Bounds from closed walks for the attractive Hubbard model on a chain with four-rings and four sites per cell at n = 1

Spin-½ electrons move on an infinite one-dimensional lattice with sites A, B, C and D in each cell. Each cell's bonds, with the far end's cell offset in brackets, are of five types:
  α: A–B, with t = 1
  β: B–C, D–B(1), with t = 1
  γ: C–D, with t = 1
  δ: A–A(1), with t = 1
  ζ: A–D, C–A(1), with t = 1.5
Coordination numbers are 5 for A, and 3 for B, C and D.

  H = −Σ_bonds t T_ij + Σ_sites U d_i,

with T_ij = Σ_σ (c†_iσ c_jσ + h.c.), n_i = n_i↑ + n_i↓ and d_i = n_i↑ n_i↓. Here U = −2. There is n = 1 electron per site, and e is the ground-state energy per site. What do closed walks prove about e and ⟨d⟩?

Bounds are rounded outwards (lower ones down, upper ones up). Gaps come from the printed bounds, as does the percentage after “at least”, which is rounded down.

The Langer–Mattis bound. The lattice is bipartite, so averaging over particle–hole conjugation makes every ⟨n_iσ⟩ = ½. Then b_iσ = (2n_i,−σ − 1)c_iσ has {b, b†} = 1 and ⟨{c, b†}⟩ = 0, so c and b obey Pauli's principle as two orbitals would. Since d = (c†b + b†c)/4 + n_σ/2, H is quadratic in them apart from U/4 per site, and a level ε of the hopping matrix gives the block [[ε, −0.25], [−0.25, 0]] for each spin. Filling the negative levels gives
  e ≥ −0.5 − avg √(ε² + 0.25),
where avg is the mean over that matrix's spectrum. The Fermi sea in a staggered potential ±Δ, averaged over its sign, has ⟨d_i⟩ = ¼ + m_i², m_i being its staggered shift of ⟨n_i↑⟩. With |U|m² ≥ 2Δm − Δ²/|U|,
  e ≤ −0.5 + Δ²/2 − avg √(ε² + Δ²).

At wave number k the levels solve ε⁴ + (2 cos k)ε³ − 8.5ε² + (6.5 cos k)ε + 1.5 − 2.5 cos 2k = 0. Let w count the walks of j steps to each site, weighted by the product of their t. Then Σw², averaged over the start, is M_2j = avg ε^2j.
  From A, by j:
    1: 1.5 on C(−1), D; 1 on A(−1), B, A(1). Σw² = 7.5.
    2: 7.5 on A; 4 on D(−1), C; 2.5 on B(−1), B(1); 1.5 on C(−2), D(1); 1 on A(−2), A(2). Σw² = 107.25.
    3: 19.25 on A(−1), A(1); 17.75 on C(−1), D; 15.5 on B; 5.5 on D(−2), C(1); 2.5 on B(−2), B(2); 1.5 on C(−3), D(2); 1 on A(−3), A(3). Σw² = 1691.
    4: 107.25 on A; 62.125 on D(−1), C; 42.5 on B(−1), B(1); 36.875 on C(−2), D(1); 33.25 on A(−2), A(2); 5.5 on D(−3), C(2); 2.5 on B(−3), B(3); 1.5 on C(−4), D(3); 1 on A(−4), A(4). Σw² = 27844.25.
  From B, by j:
    1: 1 on D(−1), A, C. Σw² = 3.
    2: 3 on B; 2.5 on A(−1), C(−1), D, A(1). Σw² = 34.
    3: 15.5 on A; 9.25 on D(−1), C; 5 on B(−1), B(1); 3.75 on C(−2), D(1); 2.5 on A(−2), A(2). Σw² = 502.
    4: 42.5 on A(−1), A(1); 37.5 on C(−1), D; 34 on B; 12.5 on D(−2), C(1); 6.25 on B(−2), B(2); 3.75 on C(−3), D(2); 2.5 on A(−3), A(3). Σw² = 8012.25.
    5: 231.5 on A; 135.25 on D(−1), C; 92.5 on B(−1), B(1); 82.5 on C(−2), D(1); 75.625 on A(−2), A(2); 13.75 on D(−3), C(2); 6.25 on B(−3), B(3); 3.75 on C(−4), D(3); 2.5 on A(−4), A(4). Σw² ≈ 132840.
  From C (and likewise D), by j:
    1: 1.5 on A(1); 1 on B, D. Σw² = 4.25.
    2: 4.25 on C; 4 on A; 2.5 on B(1); 2.25 on D(1); 1.5 on A(2); 1 on D(−1). Σw² = 48.625.
    3: 17.75 on A(1); 12.75 on D; 9.25 on B; 7 on C(−1), C(1); 5.5 on A(−1); 3.75 on B(2); 2.25 on D(2); 1.5 on A(3). Σw² = 712.8125.
    4: 62.125 on A; 48.625 on C; 37.5 on B(1); 37.375 on D(1); 36.875 on A(2); 24.5 on D(−1); 12.5 on B(−1); 8.25 on C(−2), C(2); 5.5 on A(−2); 3.75 on B(3); 2.25 on D(3); 1.5 on A(4). Σw² ≈ 11331.
Carried on to j = 6, this gives M_2 = (7.5 + 3 + 2 × 4.25)/4 = 4.75, M_4 = (107.25 + 34 + 2 × 48.625)/4 = 59.625, M_6 = (1691 + 502 + 2 × 712.8125)/4 = 904.65625, M_8 ≈ 14630, M_10 ≈ 244540 and M_12 ≈ 4173300. Numbers marked ≈ are rounded from exact fractions, which the later steps use.

In x = ε², the square root has negative even derivatives and positive odd ones. So Gauss's quadrature overestimates its mean, and Radau's, with an extra node at x = 0, underestimates it.
  One Gauss node, at M_2: e ≥ −0.5 − √(4.75 + 0.25) ≥ −2.7361.
  One Radau node, at M_4/M_2 = 477/38 with weight M_2²/M_4 = 361/954, and Δ = 0.7: −0.5 + 0.245 − (593/954) × 0.7 − (361/954)√(477/38 + 0.49) gives e ≤ −2.0567.
More nodes are zeros of the orthogonal polynomials P_(j+1) = εP_j − a_j P_(j−1), with a_j = 4.75, 593/76, 94973/22534, ≈4.1912, ≈5.5499, ≈3.9280. An equation with ≈ has rounded coefficients, and the nodes solve the exact one. Each sum is of weight × square root, and its bound is certified from unrounded values.
  Gauss, to M_6: 4744x² − 79544x + 94973 = 0 at 1.29380 and 15.47348; 0.75626 × 1.24250 + 0.24374 × 3.96528 ≈ 1.90615, so e ≥ −2.4062.
  Radau, to M_8, Δ = 0.57: x² − 20.959x + 72.631 ≈ 0 at 4.38138 and 16.57715; 0.45026 × 0.57000 + 0.35776 × 2.16940 + 0.19198 × 4.11121 ≈ 1.82204, so e ≤ −2.1595.
  Gauss, to M_10: x³ − 26.508x² + 165.69x − 111.11 ≈ 0 at 0.760443, 8.443154 and 17.304798; 0.656378 × 1.005208 + 0.191324 × 2.948416 + 0.152298 × 4.189845 ≈ 1.862004, so e ≥ −2.3621.
  Radau, to M_12, Δ = 0.49: x³ − 30.436x² + 248.01x − 396.4 ≈ 0 at 2.10403, 10.66176 and 17.67059; 0.32406 × 0.49000 + 0.39330 × 1.53106 + 0.15294 × 3.30180 + 0.12970 × 4.23210 ≈ 1.81484, so e ≤ −2.1947.
Walks of 16 steps give −2.3497 ≤ e ≤ −2.2079, and of 24 steps give −2.3412 ≤ e ≤ −2.2148, and of 32 steps give −2.3389 ≤ e ≤ −2.2165, in <0.1 s. By Radau's rule the lower formula is at most −2.3378.

Anderson's bound instead spreads one cell of H − μN over equivalent terms of an operator h on the sites A0 B0 C0 D0 A1 B1, numbered from 1, and takes its lowest level over all particle numbers. Sites are named by position, so B1 is site B of cell 1. The best weights, at μ = −1, round to
  h = −(T_12 + T_56)/2 − 2(T_23 + T_46)/2 − T_34 − T_15 − 3(T_14 + T_35)/2 − 2(d_1 + d_5)/2 − 2(d_2 + d_6)/2 − 4(d_3 + d_4)/2 + (n_1 + n_5)/2 + (n_2 + n_6)/2 + 2(n_3 + n_4)/2.
With 0, 1, 2, … electrons the lowest levels are about 0.00, −2.17, −4.70, −5.04, −5.78, −5.65, −5.901, −5.65, −5.78, −5.04, −4.70, −2.17, 0.00. The proved minimum gives e ≥ [−5.9015 − 1 × 4]/4 ≥ −2.4754.
Below, U varies, and the best bounds' gap is relative to U/2 minus the upper bound.
U | Langer–Mattis | cluster | upper bound | gap
−0.5 | −1.8487 | −2.0242 | −1.8136 | 2.2%
−1 | −2.0000 | −2.1651 | −1.9440 | 3.9%
−2 | −2.3389 | −2.4754 | −2.2165 | 10%
−4 | −3.1038 | −3.1862 | −2.8757 | 26%
−8 | −4.8095 | −4.8296 | −4.5345 | 51%
The cluster is better in no row. At large |U| the two formulas tend to U/2 − 9.5/|U| and U/2 − 4.75/|U|.

At U = −2, a matrix-product state of bond dimension 100 improves the upper bound to −2.2597, so at least 35% of the gap between the two 32-step bounds lies on the upper side. Thus −2.3389 ≤ e ≤ −2.2597. The lower bound comes from walks of 32 steps, by a separate certificate that is not shown. Since e is concave in U with slope ⟨d⟩, the chord to U = −0.5 gives ⟨d⟩ ≥ (−1.8487 + 2.2597)/1.5 ≥ 0.274, and that to U = −4 gives ⟨d⟩ ≤ (−2.2597 + 3.1038)/2 ≤ 0.423. Uncertified, the 32-step lower bound's slope is 0.358, and the best trial state has 0.318.